Bounds on the pair-binding energy of a Möbius ladder with 3 rungs in the attractive Hubbard model

The six sites have one orbital each, and the nine bonds are 1–2–3–4–5–6, 1–4, 1–6, 2–5 and 3–6. The Hamiltonian is H = −t Σ hᵢⱼ + U Σ nᵢ↑nᵢ↓, where hᵢⱼ = Σσ (c†ᵢσ cⱼσ + h.c.) hops along a bond. Here t = 1 and U = −4, so energies are in units of t.

E(N) is the lowest energy of this finite lattice model with N electrons and any spin. We bound Δ = E(6) + E(4) − 2E(5).

Bounds are rounded outwards (lower ones down, upper ones up, after a tiny safety margin that can shift even round values). Differences and percentages come from the printed numbers.

The one-electron levels are ±3 and 0 (four times), so five free electrons leave an open shell, with three in the four orbitals at 0.

energy | N = 4 | N = 5 | N = 6 | second difference
free electrons | −6.000 | −6.000 | −6.000 | 0.000
least interaction energy | −8 | −8 | −12 | −4
best determinant found (upper bounds) | −10.766 | −11.891 | −15.363 | −2.347
numerical eigenvector (upper bounds) | −11.491 | −12.195 | −15.634 | −2.735

The numerical eigenvectors have spins 0, 1/2 and 0. To prove Δ < 0, a lower bound on E(5) must exceed the mean of its neighbours' upper bounds, −13.5625. For each N we minimize ⟨H⟩ over moments for which ⟨A†B⟩ is a positive semidefinite matrix and ⟨A†(Σnᵢ − N)⟩ = 0, averaging over the 72 permutations of the sites that preserve H, and verify the dual solution in interval arithmetic. For N = 5 every multiplet has a member with total Sᶻ = ½, so that is fixed too. Rung 0 draws A and B from 1, cᵢσ, nᵢ, nᵢ↑nᵢ↓, cᵢ↑cᵢ↓ and the spins Sᵢ, and each later rung adds a family, all together with adjoints, spin-rotated images and i ↔ j.

rung | added | most moments | seconds | E(4) ≥ | E(5) ≥ | E(6) ≥ | Δ ≥ | Δ ≤
0 | – | 23 | 0.1 | −14.001 | −14.001 | −18.001 | −7.612 | 0.877
1 | nᵢ↓cᵢ↑ on the 6 sites | 31 | 0.1 | −12.157 | −13.191 | −16.325 | −4.092 | −0.743
2 | c†ⱼ↓cᵢ↑cᵢ↓ on the 9 bonds | 48 | 0.2 | −12.111 | −13.077 | −16.280 | −4.001 | −0.971
3 | nᵢcⱼ↑ on the 9 bonds | 68 | 0.3 | −11.585 | −12.706 | −15.719 | −2.914 | −1.713
4 | c†c and cc on all 15 pairs (the D, Q and G conditions) | 92 | 0.5 | −11.515 | −12.494 | −15.650 | −2.775 | −2.137
5 | c†ₖ↓cᵢ↑cᵢ↓ on the 6 pairs i, k two bonds apart | 106 | 0.5 | −11.498 | −12.369 | −15.636 | −2.744 | −2.387
6 | nᵢcₖ↑ on the 6 pairs i, k two bonds apart | 116 | 0.6 | −11.498 | −12.366 | −15.636 | −2.744 | −2.393
7 | Sᶻᵢcⱼ↑ + S⁻ᵢcⱼ↓ on the 9 bonds | 145 | 0.9 | −11.495 | −12.352 | −15.636 | −2.741 | −2.421

Rung 1 is the first to prove Δ < 0, so no chemical potential makes N = 5 the ground state. Moving one electron between two separate copies that hold 5 each lowers their total energy by 2.421 to 2.741. Rung 5 shows that the determinants' −2.347 is too high. The last brackets on the three energies are 0.004, 0.157 and 0.002 wide, which makes that on Δ 0.320 wide, or 12% of the trial states' |Δ|.

Rung 7 gives these bounds when it is told less about the sector. With only the mean number fixed, it admits an equal mixture of 4 and 6 electrons, so no list of operators could prove Δ < 0.

rung 7 with | E(4) ≥ | E(5) ≥ | E(6) ≥ | Δ ≥ | Δ ≤
no condition on Sᶻ | −11.495 | −13.585 | −15.636 | −2.741 | 0.045
only ⟨Σnᵢ⟩ = N | −11.495 | −13.586 | −15.636 | −2.741 | 0.047

These are some of the last rung's uncertified moments, with the symmetry-averaged trial states' in brackets.

moment | N = 4 | N = 5 | N = 6
⟨n₁⟩ | 0.667 (0.667) | 0.833 (0.833) | 1.000 (1.000)
Σ⟨nᵢ↑nᵢ↓⟩ | 1.556 (1.556) | 1.778 (1.710) | 2.595 (2.595)

Around other electron numbers, rung 7 gives:

N | E(N) ≥ | E(N) ≤ | Δ ≥ | trial Δ | Δ ≤
2 | −7.157 | −7.156 | – | – | –
3 | −8.143 | −8.132 | −2.388 | −2.383 | −2.361
4 | −11.495 | −11.491 | 2.487 | 2.655 | 2.663
5 | −12.352 | −12.195 | −2.741 | −2.735 | −2.421
6 | −15.636 | −15.634 | 2.564 | 2.878 | 2.882
7 | −16.352 | −16.195 | −2.741 | −2.735 | −2.421
8 | −19.495 | −19.491 | 2.487 | 2.655 | 2.663
9 | −20.143 | −20.132 | – | – | –